Order of two Bloch levels at X in a square lattice with plane group p4mm

A particle in the infinite continuum has H = −∇² + V, with

V = 0.6 C₁ + 0.3 C₂
C₁ = cos x + cos y
C₂ = cos 3x cos y + cos x cos 3y

Lengths are in units of a/2π and energies of (2πħ/a)²/2m, for a square of side a. Reciprocal vectors G = (h, j) have integer entries, and |G|² = h² + j².

At Bloch vector k = (1/2, 0), sector A is odd under (x, y) → (−x, y) and (−x, −y). Sector B is even under (−x, y) and (−x, −y). Bound their lowest levels, E_A and E_B, and Δ = E_B − E_A.

Bounds are rounded outwards (lower ones down, upper ones up). Percentages, and bounds on Δ for this V, come from the printed numbers.

Term by term V ≥ −(0.6×2 + 0.3×2) = −1.8, and subdividing the cell proves V ≥ v = −1.16.

Sector A has symmetrized waves of kinetic energy 0.25, 1.25, 2.25, …, of which 16 are needed.

function | kinetic energy t | mean square
f₁ = sin(x/2) | 0.25 | 1/2
f₂ = sin(x/2) cos y | 1.25 | 1/4
f₃ = sin(3x/2) | 2.25 | 1/2
f₄ = sin(3x/2) cos y | 3.25 | 1/4
f₅ = sin(x/2) cos 2y | 4.25 | 1/4
f₆ = sin(5x/2) | 6.25 | 1/2
f₇ = sin(3x/2) cos 2y | 6.25 | 1/4
f₈ = sin(5x/2) cos y | 7.25 | 1/4
f₉ = sin(x/2) cos 3y | 9.25 | 1/4
f₁₀ = sin(5x/2) cos 2y | 10.25 | 1/4
f₁₁ = sin(3x/2) cos 3y | 11.25 | 1/4
f₁₂ = sin(7x/2) | 12.25 | 1/2
f₁₃ = sin(7x/2) cos y | 13.25 | 1/4
f₁₄ = sin(7x/2) cos 2y | 16.25 | 1/4
f₁₅ = sin(x/2) cos 4y | 16.25 | 1/4
f₁₆ = sin(3x/2) cos 4y | 18.25 | 1/4

C₁f₁ = −(1/2) f₁ + f₂ + (1/2) f₃
C₂f₁ = −(1/2) f₈ − (1/2) f₉ + (1/2) f₁₁ + (1/2) f₁₃
Vf₁ = −0.3 f₁ + 0.6 f₂ + 0.3 f₃ − 0.15 f₈ − 0.15 f₉ + 0.15 f₁₁ + 0.15 f₁₃
C₁f₂ = (1/2) f₁ − (1/2) f₂ + (1/2) f₄ + (1/2) f₅
C₂f₂ = −(1/4) f₅ − (1/4) f₆ + (1/4) f₇ − (1/4) f₁₀ + (1/4) f₁₂ + (1/4) f₁₄ − (1/4) f₁₅ + (1/4) f₁₆
Vf₂ = 0.3 f₁ − 0.3 f₂ + 0.3 f₄ + 0.225 f₅ − 0.075 f₆ + 0.075 f₇ − 0.075 f₁₀ + 0.075 f₁₂ + 0.075 f₁₄ − 0.075 f₁₅ + 0.075 f₁₆

So f₁ has energy θ = 0.25 − 0.3 = −0.05, and squared couplings (after normalization) w₂ = 0.6²/2 = 0.18, w₃ = 0.3² = 0.09, w₈ = 0.15²/2 = 0.01125, w₉ = 0.15²/2 = 0.01125, w₁₁ = 0.15²/2 = 0.01125 and w₁₃ = 0.15²/2 = 0.01125. Orthogonal to f₁ and f₂, H ≥ t + v ≥ 2.25 − 1.16 = 1.09. So E = −0.276 is a lower bound if the Schur complement of H − E on f₁ and f₂ is nonnegative. Each other function lowers that by at most the product of its couplings over t + v − E, which leaves 1/2 × [[a, b], [b, c]], with
a = 0.226 − 0.09/1.366 − 0.01125/6.366 − 0.01125/8.366 − 0.01125/10.366 − 0.01125/12.366 ≥ 0.155
c = 0.613 − 0.045/2.366 − 0.0253125/3.366 − 0.0084375/5.366 − 0.0028125/9.366 − 0.005625/11.366 − 0.005625/15.366 − 0.0028125/17.366 ≥ 0.5835
b = 0.3
As a > 0 and ac ≥ b², E_A ≥ −0.276. From above, f₁ + u f₂ has energy (−0.05 + 0.6 u + 0.475 u²)/(1 + 0.5 u²), and u = −0.52 gives E_A ≤ −0.205.

Sector B starts at t = 0.25, 1.25, 2.25, …, of which 16 are needed.

function | t | mean square
g₁ = cos(x/2) | 0.25 | 1/2
g₂ = cos(x/2) cos y | 1.25 | 1/4
g₃ = cos(3x/2) | 2.25 | 1/2
g₄ = cos(3x/2) cos y | 3.25 | 1/4
g₅ = cos(x/2) cos 2y | 4.25 | 1/4
g₆ = cos(5x/2) | 6.25 | 1/2
g₇ = cos(3x/2) cos 2y | 6.25 | 1/4
g₈ = cos(5x/2) cos y | 7.25 | 1/4
g₉ = cos(x/2) cos 3y | 9.25 | 1/4
g₁₀ = cos(5x/2) cos 2y | 10.25 | 1/4
g₁₁ = cos(3x/2) cos 3y | 11.25 | 1/4
g₁₂ = cos(7x/2) | 12.25 | 1/2
g₁₃ = cos(7x/2) cos y | 13.25 | 1/4
g₁₄ = cos(7x/2) cos 2y | 16.25 | 1/4
g₁₅ = cos(x/2) cos 4y | 16.25 | 1/4
g₁₆ = cos(3x/2) cos 4y | 18.25 | 1/4

C₁g₁ = (1/2) g₁ + g₂ + (1/2) g₃
C₂g₁ = (1/2) g₈ + (1/2) g₉ + (1/2) g₁₁ + (1/2) g₁₃
Vg₁ = 0.3 g₁ + 0.6 g₂ + 0.3 g₃ + 0.15 g₈ + 0.15 g₉ + 0.15 g₁₁ + 0.15 g₁₃
C₁g₂ = (1/2) g₁ + (1/2) g₂ + (1/2) g₄ + (1/2) g₅
C₂g₂ = (1/4) g₅ + (1/4) g₆ + (1/4) g₇ + (1/4) g₁₀ + (1/4) g₁₂ + (1/4) g₁₄ + (1/4) g₁₅ + (1/4) g₁₆
Vg₂ = 0.3 g₁ + 0.3 g₂ + 0.3 g₄ + 0.375 g₅ + 0.075 g₆ + 0.075 g₇ + 0.075 g₁₀ + 0.075 g₁₂ + 0.075 g₁₄ + 0.075 g₁₅ + 0.075 g₁₆

Here θ = 0.25 + 0.3 = 0.55, and w₂ = 0.6²/2 = 0.18, w₃ = 0.3² = 0.09, w₈ = 0.15²/2 = 0.01125, w₉ = 0.15²/2 = 0.01125, w₁₁ = 0.15²/2 = 0.01125 and w₁₃ = 0.15²/2 = 0.01125. Keeping g₁ and g₂, with E = 0.278 below 2.25 − 1.16:
a = 0.272 − 0.09/0.812 − 0.01125/5.812 − 0.01125/7.812 − 0.01125/9.812 − 0.01125/11.812 ≥ 0.1556
c = 0.636 − 0.045/1.812 − 0.0703125/2.812 − 0.0084375/4.812 − 0.0028125/8.812 − 0.005625/10.812 − 0.005625/14.812 − 0.0028125/16.812 ≥ 0.583
b = 0.3
As a > 0 and ac ≥ b², E_B ≥ 0.278. From above, g₁ + u g₂ has energy (0.55 + 0.6 u + 0.775 u²)/(1 + 0.5 u²), and u = −0.52 gives E_B ≤ 0.395.

So far 0.483 ≤ Δ ≤ 0.671, which already puts A lower. Now let P project on a sector's n functions of least kinetic energy, listed above or not. Ritz's upper bound ignores the rest. Schur's lower bound keeps the couplings to them, but lowers V to −1.16 among them. Aronszajn's lowers W = V + 1.16 ≥ 0 to WP(PWP)⁻¹PW, and also bounds the second level, which Temple's inequality needs.

sector | n | Ritz (upper) | Schur | Aronszajn | Temple | (upper − best lower)/splitting | time
A | 1 | −0.05 | −0.45 | −0.36 | −0.66 | 53% | 3 ms
A | 3 | −0.237 | −0.254 | −0.252 | −0.294 | 2.6% | 3 ms
A | 7 | −0.2445 | −0.2493 | −0.2492 | −0.2783 | 0.81% | 3 ms
A | 16 | −0.248830 | −0.248887 | −0.248886 | −0.249616 | 0.0097% | 4 ms
A | 37 | −0.24888316 | −0.24888319 | −0.24888319 | −0.24888379 | 5.2×10⁻⁶% | 6 ms
B | 1 | 0.55 | −0.19 | −0.09 | −2.34 | 110% | 4 ms
B | 3 | 0.353 | 0.319 | 0.325 | 0.273 | 4.8% | 3 ms
B | 7 | 0.3359 | 0.3299 | 0.3301 | 0.2987 | 1.0% | 3 ms
B | 16 | 0.330874 | 0.330791 | 0.330793 | 0.329736 | 0.014% | 4 ms
B | 37 | 0.33079624 | 0.33079621 | 0.33079621 | 0.33079563 | 5.2×10⁻⁶% | 6 ms

Hence 0.57967937 ≤ Δ ≤ 0.57967943, and A is lower. Among all the levels at this k (uncertified), E_A is band 1 and E_B is band 2.

First-order perturbation theory gives Δ = 0.6. Second order gives −0.05 − 0.18/1 − 0.09/2 − 0.01125/7 − 0.01125/9 − 0.01125/11 − 0.01125/13 ≈ −0.2797 for A, which is provably too low, by about 5.3% of |Δ|. For B it gives 0.55 − 0.18/1 − 0.09/2 − 0.01125/7 − 0.01125/9 − 0.01125/11 − 0.01125/13 ≈ 0.3203, which is provably too low, by about 1.8% of |Δ|.

By Hellmann–Feynman, ⟨C⟩ is a level's slope in that term's amplitude. The means in the converged states are uncertified, and the last column is proved.

term | mean in f₁ | in state A | in g₁ | in state B | Δ without the term
C₁ | −1/2 | −1.08 | 1/2 | −0.17 | [−0.000001, 0.000001]
C₂ | 0 | −0.02 | 0 | −0.05 | [0.586, 0.587]